Randomly cut springs in a harmonic hyperkagome lattice: the zero-point energy

Atoms of mass 1 on the infinite hyperkagome lattice (corner-sharing triangles in three dimensions) have one displacement x each. A site has 4 neighbours. A bond costs ½K(x_i − x_j)², with K = 1, and each site has a tether ½x². Independently, with probability 1/2, each bond is removed.
Bound the quantum ground-state energy per atom, e, with ħ = 1.

Bounds and ranges, including those in percent, are rounded outwards (lower ends down, upper ends up). Gaps and other percentages come from the printed bounds.

Let ξ = 1 or 0 be the factor on a bond's stiffness, so that ξ_k = ⟨ξᵏ⟩ = 1/2 for every k ≥ 1. With D the force-constant matrix in mass-weighted coordinates, e = ½ tr √D per atom. This is 1.090079 to 1.090080 if every ξ = 1, and 0.499999 to 0.500001 if every ξ = 0. It is jointly concave in the ξ's and, as a trace norm, jointly convex in their square roots. By Jensen's inequality, the uniform crystal with ξ = 1/2 gives e ≤ 0.852, and that with ξ = 1/4 = ⟨√ξ⟩² gives e ≥ 0.700. Raising one ξ lowers D^(−1/2), and with it the slope of e in any other, so e is also concave in the probability. Two pure domains thus give e ≥ 1/2 × 1.090079 + 1/2 × 0.499999 ≥ 0.795.

At most μ₀ = 1 mode per atom can have ω > 0. The moments μ_k = tr Dᵏ per atom are sums over closed walks on the springs. Staying on one has the weight K(1/m_i + 1/m_j), and stepping to another at the same atom ±K/m (a tether is a spring with one end fixed). Using one bond j times brings a factor ξ_j:
μ₁ = 1 + 4ξ₁ = 3
μ₂ = 1 + 8ξ₁ + 8ξ₂ + 12ξ₁² = 12
μ₃ = 1 + 12ξ₁ + 24ξ₂ + 36ξ₁² + 16ξ₃ + 72ξ₁ξ₂ + 20ξ₁³ = 113/2
μ₄ = 1 + 16ξ₁ + 48ξ₂ + 72ξ₁² + 64ξ₃ + 288ξ₁ξ₂ + 80ξ₁³ + 32ξ₄ + 192ξ₁ξ₃ + 108ξ₂² + 280ξ₁²ξ₂ − 8ξ₁⁴ = 581/2

Now 2e sums ω over the modes, and μ_k sums ω²ᵏ. By Hölder's inequality, e ≤ ½√(μ₀μ₁) ≤ 0.8661 and e ≥ ½√(μ₁³/μ₂) ≥ 0.7500. Polynomials that are nonnegative for ω ≥ 0 and have no odd power beyond ω, summed over the modes, do better:
(ω − 1.5)²(ω − 2.5)²(ω² + 8ω + 19.75) = ω⁶ − 20.75ω⁴ + 238.1875ω² − 480ω + 277.734375 ≥ 0, so 960e ≤ 277.734375μ₀ + 238.1875μ₁ − 20.75μ₂ + μ₃, or e ≤ 0.8332.
ω(ω − 1.5)²(ω − 2.5)²(316ω³ + 2528ω² + 7201ω + 7680) = 316ω⁸ − 5597ω⁶ + 36387.25ω⁴ − 129135.9375ω² + 108000ω ≥ 0, so 216000e ≥ 129135.9375μ₁ − 36387.25μ₂ + 5597μ₃ − 316μ₄, or e ≥ 0.8110.

Such polynomials with n double roots need the moments up to μ_2n, and the best roots are Gauss nodes. The moments are exact, from an expansion in the fluctuations of ξ with the listed number of terms.
n | μ_2n/μ_(2n−1) | terms | e ≥ | e ≤ | gap/upper bound | seconds from n − 1 to n
2 | 5.14 | 95 | 0.8138 | 0.8312 | 2.1% | 0.003
3 | 5.61 | 627 | 0.82581 | 0.82880 | 0.36% | 0.009
4 | 5.88 | 3908 | 0.82799 | 0.82854 | 0.066% | 0.02
5 | 6.05 | 23706 | 0.828406 | 0.828498 | 0.011% | 0.1
6 | 6.17 | 142444 | 0.828476 | 0.828493 | 0.0021% | 1
7 | 6.27 | 849528 | 0.828489 | 0.828493 | 0.00048% | 7
In all, 0.828489 ≤ e ≤ 0.828493.

The random mixture lies 4.207% to 4.208% above two pure domains. At other probabilities, with n = 6:
probability | μ₁ | μ₂ | e ≥ | e ≤ | excess over domains
0.1 | 4.6 | 25.12 | 1.042149 | 1.042157 | 1.074% to 1.076%
0.25 | 4 | 19.75 | 0.966431 | 0.966443 | 2.532% to 2.534%
0.75 | 2 | 5.75 | 0.673556 | 0.673562 | 4.020% to 4.022%
0.9 | 1.4 | 2.72 | 0.571698 | 0.571699 | 2.269% to 2.271%